Delsarte–Yudin bounds for 28 pure states on ℂP² with the exponential repulsion exp(−3r)

N = 28 pure states of a system with 3 levels act as classical particles. Unit vectors x and y have the distance r = √(1 − |⟨x,y⟩|²). The energy E sums exp(−3r) over all 378 pairs, and E₀ is its minimum.

Bounds are rounded outwards (lower ones down, upper ones up). Gaps come from the printed bounds.

Write exp(−3r) as f(t), with t = |⟨x,y⟩|². The zonal polynomials of ℂP² are P₁ = (3t − 1)/2, P₂ = (10t² − 8t + 1)/3, P₃ = (35t³ − 45t² + 15t − 1)/4, P₄ = (126t⁴ − 224t³ + 126t² − 24t + 1)/5, … By the addition theorem, each structure factor S_k = 1 + (1/14) Σ_pairs P_k(t) is a sum of squares. For h = Σ c_k P_k,
E = 392 c₀ − 14 h(1) + Σ_pairs (f − h) + 14 Σ_(k≥1) c_k S_k,
so E₀ ≥ 392 c₀ − 14 h(1) if h ≤ f and c₁, c₂, … ≥ 0.

Where should h touch f? The uniform moments are ⟨t^j⟩ = 1/3, 1/6, 1/10, 1/15, … If S₁ to S_m vanished, a particle's 27 partners would have Σ t^j = 28⟨t^j⟩ − 1 = 25/3, 11/3, 9/5, 13/15, … up to j = m. Rule m, the Gauss or Radau quadrature for these sums, puts w partners at each root t of a polynomial. As f's derivatives are nonnegative, its Hermite interpolant there is an h ≤ f. Each has c_k ≥ 0, and proves E₀ ≥ 14 Σ w f. The last column is the rule's own 1 + Σ w P_(m+1)(t), which no real configuration can make negative. All entries are calculated from the unrounded t and w.
m | polynomial | t (w) | f(t) | lower bound | S_(m+1)
1 | 81t − 25 | 0.309 (27) | 0.08254 | 31.20 | −3.6
2 | t(25t − 11) | 0 (8.06), 11/25 (18.94) | 0.04979, 0.1059 | 33.705 | −1.6
3 | 95t² − 58t + 5 | 0.104 (13.27), 0.507 (13.73) | 0.05843, 0.1216 | 34.2224 | 0.99
At m = 4, the rule has a root outside (0, 1). Rule 3 has S₅ = 2.8, S₆ = −0.18, S₇ = 0.65, S₈ = 1.6, S₉ = 0.99.

For an explicit h of degree 3, round the nodes to 0.1, 0.1, 0.5, 0.5 (doubled where h is tangent). Calculated unrounded and shown to 6 decimals, f's divided differences are
order 0: 0.058073, 0.058073, 0.119873, 0.119873
order 1: 0.091822, 0.1545, 0.25429
order 2: 0.156695, 0.249474
order 3: 0.231947
h = 0.058073 + 0.091822(t − 0.1) + 0.156695(t − 0.1)² + 0.231947(t − 0.1)²(t − 0.5)
= 0.049298 + 0.085997t − 0.005668t² + 0.231947t³
= 0.100214 + 0.147087 P₁ + 0.087765 P₂ + 0.026508 P₃.
Here f − h = (t − 0.1)²(t − 0.5)² f⁽⁴⁾(ξ)/24 ≥ 0, h(1) = 0.36157 and E₀ ≥ 34.221.

Rule 3 violates S₆ ≥ 0. Linear programs go further, with h ≤ f proved in interval arithmetic.
degree | k > 3 held at S_k ≈ 0 | nearest shells t (w) with w ≥ 0.01, uncertified | lower bound | next S_k ≤ −0.002 (k ≤ 16) | seconds
6 | 6 | 0 (0.5), 0.11 (12.9), 0.508 (13.6) | 34.2266 | – | 0.05

The best of 1000 numerical descents has, numerically, 28 inequivalent sites, with t from 0.007 to 0.611. Its verified energy gives 34.2266 ≤ E₀ ≤ 34.2894. Random positions average 39.510, so the correlation energy (the amount that the upper bound saves) is 5.221. Relative to the correlation energy, the gap is 59% at degree 1, 11% at 2, 1.3% at 3 and 1.2% at 6.

Of the remaining gap of 0.0628, Σ (f − h) supplies 64.9% (all shares are uncertified, and from unrounded values). Here the trial's pairs are assigned to the relaxed optimum's nearest shell in t:
r | partners, relaxed | partners, trial | share of gap
0.701 | 13.6 | 13.57 | 49.9%
0.943 | 12.9 | 10.36 | 12.9%
1.000 | 0.50 | 3.07 | 2.1%
The S_k supply 35.1%. Forbidding P_k at degree 6 adds the last column to the relative gap. A 0 means zero within the solvers' tolerance.
k | c_k | relaxed S_k | trial S_k | share of gap | loss
1 | 0.147 | 0 | 0.00012 | 0.4% | 251%
2 | 0.0874 | 0 | 0.0025 | 4.8% | 50%
3 | 0.0258 | 0 | 0.015 | 8.7% | 9.5%
4 | 0 | 1.0 | 1.3 | 0% | 0
5 | 0 | 2.6 | 1.9 | 0% | 0
6 | 0.00168 | 0 | 0.56 | 21.2% | 0.080%

No slack term can exceed the gap, so a ground state has every r ≥ 0.36 (by interval bounds on the last f − h; the trial's least is 0.624) and S₁ ≤ 0.0628/(14c₁) ≤ 0.031.